Electron capture from He⁺ (n = 3) into Cl¹⁶⁺ (n = 16)

An electron in ℝ³ has H = −½Δ − 17/r_A − 2/r_B in atomic units, with A and B fixed R apart. In ξ = (r_A+r_B)/R and η = (r_B−r_A)/R, the level 18wσ of ClHe¹⁸⁺ has axial angular momentum m = 0, no node in ξ and 17 nodes in η, and 19xσ has one more in η (the names are those of the united atom). How close do their energies E come for 40 ≤ R ≤ 50?

Bounds are rounded outwards (lower ones down, upper ones up). Percentages and the tables' bounds on the gap come from the printed numbers.

A's n = 16 parabolic state with n₁ = 0, n₂ = 15 has E ≈ −0.5645 − 2/R − 720/(17R²) − 970.0/R³, and B's n = 3 state with n₂ = 2 has E ≈ −2/9 − 17/R − 153/(2R²) − 306/R³. To order 1/R these uncertified curves meet at 15/(1577/4608) = 43.8, and with all their terms at 45.1. Their combinations have 15 + 2 = 17 or 18 nodes in η.

With E = −2p²/R², 2r_Ar_B(H−E) is the sum of X = −∂(ξ²−1)∂ + p²(ξ²−1) − 19Rξ on ξ > 1 and Y = −∂(1−η²)∂ + p²(1−η²) − 15Rη on |η| < 1. Both levels use X's lowest eigenvalue α, with Y's 18th or 19th β. Those never coincide, so 18wσ and 19xσ can't cross. As α + β grows with p and vanishes at a level, the level is above a trial energy exactly when α + β > 0 there. On Laguerre and Legendre series, X and Y are diagonal plus a sum of squares. Dropping the squares beyond a cut gives exact floors under α and β, and zeroing the coefficients beyond it gives ceilings.
At R = 44.7 and p = 25.6, 18wσ has α ≤ −817 and β ≤ 814, so α + β ≤ −3, and 19xσ has α ≥ −818 and β ≥ 820, so α + β ≥ 2. In Y, 655.4(1−η²) − 670.5η crests at η = −0.51 with the value 826.9, 13.8 above 18wσ's β ≈ 813.1, so the electron has to tunnel from B to A.

At 44.7, cuts at N Laguerre and L Legendre terms give:
N | L | 18wσ | 19xσ | apart by at least | time
3 | 29 | [−1.95, −0.61] | [−1.54, −0.56] | overlap | 30 ms
3 | 32 | [−1.16, −0.64] | [−0.99, −0.60] | overlap | 30 ms
4 | 35 | [−0.894, −0.653] | [−0.799, −0.627] | overlap | 40 ms
4 | 38 | [−0.736, −0.657] | [−0.669, −0.643] | overlap | 40 ms
4 | 41 | [−0.6636, −0.6607] | [−0.6498, −0.6481] | 0.0109 | 40 ms
4 | 45 | [−0.6615, −0.6613] | [−0.6487, −0.6485] | 0.0126 | 40 ms

From 40 to 50 the two trade places. The last column has each one's probability (uncertified) of being on B's side of the crest in Y's potential.
R | 18wσ | 19xσ | gap ≤ | on B
40 | [−0.713, −0.712] | [−0.674, −0.673] | 0.040 | 0.69, 0.26
43 | [−0.678, −0.677] | [−0.660, −0.659] | 0.019 | 0.55, 0.38
44.7 | [−0.66137, −0.66136] | [−0.64859, −0.64858] | 0.0128 | 0.25, 0.67
46 | [−0.654, −0.653] | [−0.638, −0.637] | 0.017 | 0.06, 0.86
50 | [−0.638, −0.637] | [−0.601, −0.600] | 0.038 | <0.01, 0.92

A table says nothing between its rows, but the product RE falls as R grows, by the virial theorem. So on a stretch [x, y] the gap is at least (y × 19xσ's floor at y − x × 18wσ's ceiling at x)/y. For instance,
on [47.7, 50], (47.7×0.645 − 50×0.601)/50 ≥ 0.0143;
on [46.4, 47.7], (46.4×0.651 − 47.7×0.622)/47.7 ≥ 0.0112;
on [45.61, 46.4], (45.61×0.6552 − 46.4×0.6339)/46.4 ≥ 0.0101;
on [45.04, 45.61], (45.04×0.6588 − 45.61×0.6411)/45.61 ≥ 0.00946;
on [44.53, 45.04], (44.53×0.6627 − 45.04×0.646)/45.04 ≥ 0.00919;
on [43.96, 44.53], (43.96×0.6677 − 44.53×0.6499)/44.53 ≥ 0.00925;
on [41.7, 43.14], (41.7×0.6921 − 43.14×0.6586)/43.14 ≥ 0.0103;
on [40, 41.7], (40×0.712 − 41.7×0.666)/41.7 ≥ 0.0169.
9 stretches prove a gap of at least 0.00800, 24 stretches (1.3 s) prove 0.0120, and 49 stretches (2.5 s) prove 0.0126. So the least gap is in [0.0126, 0.0128], which fixes it to 1.6%; its top end is 5.8% of He⁺'s n = 3 binding energy.

The slopes of the two series differ by 15/R² + 68.3/R³ − 1992/R⁴ = 0.00777 at R = 44.7. With that, Landau–Zener theory (no bound) gives even odds of capture in one passage at the radial speed π(0.0128)²/(2 ln 2 × 0.00777) = 0.048.